When does the finite-range well (1 − r²)³ first bind in the s wave? Pointwise and averaged bounds

Take H = −∇² − g v(r) (ħ = 1, mass ½) in the continuum in three dimensions, with v(r) = (1 − r²)³ for r < 1 and v = 0 beyond. Bound states with ℓ = 0 appear at g = g₁, g₂, …. Write the radial function at zero energy as f, and bound g₁ by iterating from f₀ = 1 − r²/3. Compare the start 1 − r⁴/5, and the case of ℓ = 1.

Bounds are rounded outwards (lower ones down, upper ones up), and Temple's parameter ρ is rounded down. Errors and gaps come from the printed numbers.

Let h = Gf be the bounded solution of −h″ − 2h′/r = v f on r ≤ 1 with h′(1) = −h(1), which joins on to the radial function 1/r outside. G has a positive kernel and eigenvalues 1/gⱼ, so g₁ lies between the extremes of f/Gf for any positive f (Collatz–Wielandt). Put fₙ₊₁ = Gfₙ.

v f₀ = 1 − 10r²/3 + 4r⁴ − 2r⁶ + r⁸/3
f₁ = 7/60 − r²/6 + r⁴/6 − 2r⁶/21 + r⁸/36 − r¹⁰/330
f₀/f₁ has its minimum 1/(7/60) = 60/7 ≈ 8.5714 at r = 0, and has its maximum (2/3)/(32/693) = 231/16 = 14.4375 at r = 1.
v f₁ = 7/60 − 31r²/60 + 61r⁴/60 − 509r⁶/420 + 247r⁸/252 − 2489r¹⁰/4620 + 289r¹²/1540 − 73r¹⁴/1980 + r¹⁶/330
f₂ = 53611/4656960 − 7r²/360 + 31r⁴/1200 − 61r⁶/2520 + 509r⁸/30240 − 247r¹⁰/27720 + 2489r¹²/720720 − 289r¹⁴/323400 + 73r¹⁶/538560 − r¹⁸/112860
f₁/f₂ has its minimum (7/60)/(53611/4656960) = 543312/53611 ≈ 10.134 at r = 0, and has its maximum (32/693)/(134144/31177575) = 314925/29344 ≈ 10.732 at r = 1. Then f₃ is found in the same way, but not written out.

G is symmetric, so aᵢ₊ⱼ = ∫₀¹ r² v fᵢ fⱼ dr depends only on i + j, and each aₖ/aₖ₊₁ is a Rayleigh quotient above g₁.
a₀ = 1/3 − 11/15 + 46/63 − 10/27 + 1/11 − 1/117 = 5696/135135 ≈ 0.04215044
a₁ = 47104/11904165 ≈ 0.003956934, a₀/a₁ = 86241/8096 ≈ 10.65230
a₂ ≈ 0.0003769909, a₁/a₂ ≈ 10.49610
a₃ ≈ 0.00003598207, a₂/a₃ ≈ 10.47719
a₄ ≈ 3.435152×10⁻⁶, a₃/a₄ ≈ 10.47467

Temple's inequality needs a number ρ ≤ g₂. Here Tr G = ∫₀¹ r v dr = 1/8 = 0.125, so g₁ ≤ a₁/a₂ ≤ 10.5 gives g₂ ≥ 1/(1/8 − 1/10.5) ≥ 33.6. With ρ = 33.6, g₁ ≥ (ρaₖ₊₁ − aₖ)/(ρaₖ₊₂ − aₖ₊₁) if the numerator is positive, and k = 0 gives about 0.0908026/0.00870996. The row for fₙ gives the extremes of fₙ₋₁/fₙ, and then Temple's lower and Rayleigh's upper bound from the unrounded moments up to a₂ₙ, each pair with its relative gap.

iterate | least ratio | greatest | gap/g₁ | Temple | Rayleigh | gap/g₁
f₁ | 8.5 | 14.5 | 57% | 10.425 | 10.497 | 0.69%
f₂ | 10.13 | 10.74 | 5.8% | 10.47352 | 10.47467 | 0.011%
f₃ | 10.421 | 10.505 | 0.80% | 10.474249 | 10.4742708 | 0.00021%

A validated node count gives 10.47426299 < g₁ < 10.47426301, and g₂ ≈ 75.05. Measured from the middle of that interval, the last step divided the least ratio's error by 6.5 and Rayleigh's by 52. Knowing g₂ ≥ 75 would raise Temple's bound at f₂ to 10.4742558, and cut its error from 0.0071% to 0.000069%.

Starting instead from f₀ = 1 − r⁴/5:
v f₀ = 1 − 3r² + 14r⁴/5 − 2r⁶/5 − 3r⁸/5 + r¹⁰/5
f₁ = 37/300 − r²/6 + 3r⁴/20 − r⁶/15 + r⁸/180 + 3r¹⁰/550 − r¹²/780
f₀/f₁ has its minimum 1/(37/300) = 300/37 ≈ 8.1081 at r = 0, and has its maximum (4/5)/(64/1287) = 1287/80 = 16.0875 at r = 1.
v f₁ = 37/300 − 161r²/300 + 51r⁴/50 − 57r⁶/50 + 37r⁸/45 − 298r¹⁰/825 + 1409r¹²/21450 + 943r¹⁴/64350 − 133r¹⁶/14300 + r¹⁸/780
f₂ = 9831/800800 − 37r²/1800 + 161r⁴/6000 − 17r⁶/700 + 19r⁸/1200 − 37r¹⁰/4950 + 149r¹²/64350 − 1409r¹⁴/4504500 − 943r¹⁶/17503200 + 7r¹⁸/257400 − r²⁰/327600
f₁/f₂ has its minimum (37/300)/(9831/800800) = 296296/29493 ≈ 10.046 at r = 0, and has its maximum (64/1287)/(88064/19144125) = 14875/1376 ≈ 10.810 at r = 1.
a₀ = 1/3 − 3/5 + 13/35 + 1/45 − 29/275 + 7/325 + 1/125 − 1/425 = 932608/19144125 ≈ 0.04871510
a₁ ≈ 0.004521375, a₀/a₁ = 7959955/738784 ≈ 10.77440
a₂ ≈ 0.0004301891, a₁/a₂ ≈ 10.51020
So a₁/a₂ gives g₁ ≤ 10.511, an error of 0.35% instead of 0.22%, and f₁/f₂ lies between 10.04 and 10.82, a gap of 7.4% instead of 5.8%.

For ℓ = 1, the radial function is r f, −h″ − 4h′/r = v f with h′(1) = −3h(1), and aᵢ₊ⱼ = ∫₀¹ r⁴ v fᵢ fⱼ dr. From f₀ = 1 − 3r²/5:
v f₀ = 1 − 18r²/5 + 24r⁴/5 − 14r⁶/5 + 3r⁸/5
f₁ = 11/300 − r²/10 + 9r⁴/70 − 4r⁶/45 + 7r⁸/220 − 3r¹⁰/650
f₀/f₁ has its minimum 1/(11/300) = 300/11 ≈ 27.273 at r = 0, and has its maximum (2/5)/(32/9009) = 9009/80 = 112.6125 at r = 1.
v f₁ = 11/300 − 21r²/100 + 377r⁴/700 − 5111r⁶/6300 + 3623r⁸/4620 − 148741r¹⁰/300300 + 25507r¹²/128700 − 653r¹⁴/14300 + 3r¹⁶/650
f₂ = 41651/43243200 − 11r²/3000 + 3r⁴/400 − 377r⁶/37800 + 5111r⁸/554400 − 3623r¹⁰/600600 + 148741r¹²/54054000 − 25507r¹⁴/30630600 + 653r¹⁶/4347200 − r¹⁸/81900
f₁/f₂ has its minimum (11/300)/(41651/43243200) = 1585584/41651 ≈ 38.068 at r = 0, and has its maximum (32/9009)/(72704/1091215125) = 121125/2272 ≈ 53.312 at r = 1.
a₀ = 1/5 − 3/5 + 58/75 − 142/275 + 57/325 − 3/125 = 448/53625 ≈ 0.008354312
a₁ = 2048/12580425 ≈ 0.0001627926, a₀/a₁ = 8211/160 = 51.31875
a₂ ≈ 3.4503937×10⁻⁶, a₁/a₂ ≈ 47.18087
a₃ ≈ 7.4730600×10⁻⁸, a₂/a₃ ≈ 46.17110
a₄ ≈ 1.6287694×10⁻⁹, a₃/a₄ ≈ 45.88163
Tr G² = 227/415800 ≈ 0.00054594 and g₁ ≤ a₁/a₂ ≤ 47.19 allow ρ = 101. Temple's quotient at f₂ is about (4.09740×10⁻⁶)/(8.97751×10⁻⁸), so the moments give 45.64 ≤ g₁ ≤ 45.89, while f₁/f₂ lies between 38.0 and 53.4. These gaps are 0.55% and 34% of the node count's g₁ ≈ 45.75.